Vibrational levels v = 0 to 4 of ²⁰⁵Tl¹⁶O

The ²Σ⁺ state of ²⁰⁵Tl¹⁶O, not rotating and with electron spin ignored, is modelled in cm⁻¹ on the whole line by

H = −2.909 d²/dx² + V, V = 21360y² − 500y³ + 2900y⁴ + 1300y⁵ + 1100y⁶, y = 1 − e⁻ˣ < 1.

Here x = 1.6(r − 2.035) for a bond length r in Å, and the reduced mass 14.837 u gives the kinetic coefficient K = 2.909. V was fitted to CCSD(T)/def2-TZVPP energies from 1.81 to 2.46 Å (rms error 0.6 cm⁻¹ about its unrounded minimum) and made to keep a single well outside that range; the rounded numbers define H.

Enclose the eigenvalues E₀ < … < E₄. Could a single Morse curve have these 5 levels? All claims are about this model, not about experiment.

Bounds, including derived ones and any figure marked "at least", are rounded outwards (lower ones down, upper ones up). Unless stated otherwise, widths and differences come from the printed numbers.

A lower bound on E₄ from a trial function needs one on E₅ first. The Morse curve M = 21700(y − 0.0006)² − 11 lies under V, since V − M ≈ 10.99 + 26.04y − 340y² − 500y³ + 2900y⁴ + 1300y⁵ + 1100y⁶ is never negative for y ≤ 1 (Sturm's theorem). Its levels, 502.1935(v + ½) − 2.909(v + ½)² − 11, are lower bounds by the min–max principle: E₀ ≥ 239.3, E₁ ≥ 735.7, E₂ ≥ 1226.3, E₃ ≥ 1711.0, E₄ ≥ 2189.9 and E₅ ≥ 2663.0.

As trial functions take φ_v = exp(−(85.75 − v)x − 86.3e⁻ˣ) L_v^(171.5 − 2v)(172.6e⁻ˣ), with L a Laguerre polynomial. They are the eigenfunctions of a Morse curve close to 21665(y − 0.000579)², and their mean energies ε and variances σ² are rational. Kato's inequalities, ε − σ²/(β − ε) ≤ E_v ≤ ε + σ²/(ε − α) for E_(v−1) ≤ α < ε < β ≤ E_(v+1), pass each level's best bound so far to its neighbour. Going down, the first step is 2195.16326 − 29.535/(2663.0 − 2195.16326) for E₄. Going up from E₀ ≤ 248.8280, the first step is 742.54656 + 7.4092/493.71856 for E₁.

v | ε | σ² | lower | upper
0 | 248.82795 | 4.632 | 248.8185 | 248.8280
1 | 742.54656 | 7.4092 | 742.5314 | 742.5616
2 | 1231.48168 | 10.884 | 1231.4592 | 1231.5040
3 | 1715.67424 | 16.215 | 1715.6404 | 1715.7078
4 | 2195.16326 | 29.535 | 2195.1001 | 2195.2249

Lehmann's method uses all functions at once: if (H − λ)(H − 2663.0) is negative on a j-dimensional space, at least j levels lie between λ and 2663.0, and as at most 5 lie below that, E_(5−j) > λ. Take exp(−(81.75 + k)x − 86.3e⁻ˣ) for k = 0, …, N − 1, which span φ₀ to φ₄ at N = 5. With Ritz values from above, the widths, in parts per million of the fundamental (493.7 cm⁻¹), are as follows. The first row is the table above, and the others are taken before rounding. Only the first row's time includes optimizing the exponents.

functions | E₀ | E₁ | E₂ | E₃ | E₄ | time
one each | 19 | 61 | 91 | 140 | 250 | 600 ms
N = 5 | 0.091 | 1.8 | 7.2 | 25 | 110 | 9 ms
N = 9 | <0.001 | <0.001 | <0.001 | <0.001 | 6.1 | 9 ms
N = 13 | <0.001 | <0.001 | <0.001 | <0.001 | <0.001 | 10 ms

Combining the same 5 functions divides the width by 210 for E₀, and by 2.3 for E₄. To these digits no ε falls below its level, though only that of φ₀ is an upper bound in general. The best of these enclosures for ²⁰⁵Tl¹⁶O, rounded outwards, are:

v | E_v | E_v − 2E_(v−1) + E_(v−2)
0 | [248.82235, 248.82236] | –
1 | [742.54284, 742.54285] | –
2 | [1231.48072, 1231.48073] | [−4.78263, −4.78259]
3 | [1715.67240, 1715.67241] | [−4.74622, −4.74618]
4 | [2195.15105, 2195.15106] | [−4.71305, −4.71301]

A Morse spectrum has equal second differences, so these levels are not one. Extrapolating it from the lowest three gives 6E₂ − 8E₁ + 3E₀ for v = 4. That lies in [2195.00857, 2195.00874], and is too low by at least 0.14 cm⁻¹.

Gaps and ratios use the printed bounds unless stated. Intermediate decimals and uncertified values are each rounded from full precision.